Closed-form bounds for circumcoronene in the Hubbard model

The molecule is C₅₄H₁₈, with the SMILES c1cc2cc3ccc4cc5ccc6cc7ccc8cc9ccc%10cc%11ccc%12cc1c1c2c2c3c4c3c5c6c4c7c8c5c9c%10c6c%11c%12c1c1c2c3c4c5c61. Its 54 carbons, numbered in that order, have one π orbital each, and the 72 bonds are 1–2–…–54, 1–30, 3–32, 5–34, 8–35, 10–37, 13–38, 15–40, 18–41, 20–43, 23–44, 25–46, 28–47, 31–48, 33–50, 36–51, 39–52, 42–53, 45–54 and 49–54. The Hamiltonian is H = −t Σ hᵢⱼ + U Σ nᵢ↑nᵢ↓, where hᵢⱼ = Σσ (c†ᵢσ cⱼσ + h.c.) hops along a bond. Here t = 1 and U = 1, so energies are in units of t.

We bracket E₀, the lowest energy of this finite lattice model with 54 π electrons, from the bond graph and its spectrum. Working figures are rounded, while bounds come from interval arithmetic.

Bounds are rounded outwards (lower ones down, upper ones up), and working figures to the nearest. Gaps and percentages come from the printed bounds.

The graph is bipartite, with the 27 atoms 1, 3, 5, 7, 9, 11, 13, 15, 17, 19, 21, 23, 25, 27, 29, 31, 33, 35, 37, 39, 41, 43, 45, 47, 49, 51 and 53 on one sublattice and 27 on the other, so by Lieb's theorem the ground state has spin 0. Its adjacency matrix A has no zero eigenvalues, and the eigenvalues are ±x, with x = 2.8401, 2.6037 (twice), 2.3095 (twice), 2.2155, 2, 1.9406, 1.8053 (twice), 1.6057 (twice), 1.3915 (twice), 1.3526, 1.2375 (twice), 1.0464, 1 (four times), 0.6818 (twice), 0.5786 and 0.3420 (twice). Dropping the repulsion gives E₀ ≥ −2Σx ≥ −79.856.

At half filling the repulsion equals 0.5Σ(nᵢ − 1)². Shared equally among each atom's bonds, it leaves 72 dimers, whose lowest states are singlets at w/2 − √(w²/4 + 4), with w the mean of 1/degree over the two ends.

degrees | bonds | w | energy ≥
2 and 2 | 6 | 1/2 | −1.7656
2 and 3 | 24 | 5/12 | −1.8025
3 and 3 | 42 | 1/3 | −1.8403

These add up to −131.1462, worse than dropping the repulsion. Give each atom all of its repulsion and half of each hop. Its d neighbours act as one orbital with hopping √d/2, so that star's lowest energy is 0.25 − √(0.0625 + d). With 18 of degree 2 and 36 of degree 3, E₀ ≥ −18×1.1862 − 36×1.5000 = −75.3516.

Langer and Mattis's bound splits H − 13.5 by spin, into two copies of Tσ + 0.25Σsᵢ(nᵢσ − ½), where Tσ is one spin's hopping and sᵢ = 2nᵢ,−σ − 1 = ±1 is conserved. With s the diagonal matrix of those signs, each is at least −½tr√(A² + 0.0625 − 0.25(As + sA)). Changing sign on one sublattice reverses only the last term, so by concavity it can be dropped:
E₀ ≥ 13.5 − tr√(A² + 0.0625) ≈ 13.5 − 2(2.8511 + 2×2.6157 + 2×2.3230 + 2.2296 + 2.0156 + 1.9566 + 2×1.8225 + 2×1.6250 + 2×1.4138 + 1.3755 + 2×1.2625 + 1.0758 + 4×1.0308 + 2×0.7262 + 0.6303 + 2×0.4236) = −67.8646, and the certified bound is E₀ ≥ −67.865.

From above, the free determinant has double occupancy 1/4 on each atom, so E₀ ≤ 13.5 − 2Σx ≤ −66.355.

The free determinant Φ can also be mixed with Σ(nᵢ↑ − ½)(nᵢ↓ − ½)Φ. Φ's bond orders pᵢⱼ = (sign A)ᵢⱼ are 0.772 (1–2), 0.505 (1–30), 0.605 (3–4), 0.510 (3–32), 0.530 (31–32), 0.535 (31–48), 0.510 (33–50) and 0.533 (49–50) up to symmetry. Before rounding, they have Σp⁴ = 7.822 over all pairs and Σp³ = 12.993 over bonds. By Wick's theorem the new state has norm² v = (54 + 2×7.822)/16 = 4.353, and lies (79.856 + 2×12.993)/(4v) = 6.079 above Φ. This two-state mixture has about −66.356 + 3.0395 − √(3.0395² + v), and gives E₀ ≤ −67.003.

With the two-state mixture, −67.865 ≤ E₀ ≤ −67.003, a gap of 1.3% of that state's binding energy from separate atoms. Redoing the closed-form constructions at other U gives:

U | E₀ ≥ | ≤ free determinant | ≤ two-state mixture | gap to the best of these
0.25 | −76.579 | −76.480 | −76.525 | 0.071%
0.5 | −73.494 | −73.105 | −73.280 | 0.29%
2 | −58.454 | −52.855 | −54.978 | 6.3%
3 | −50.972 | −39.355 | −43.274 | 18%
4 | −44.938 | −25.855 | −31.698 | 42%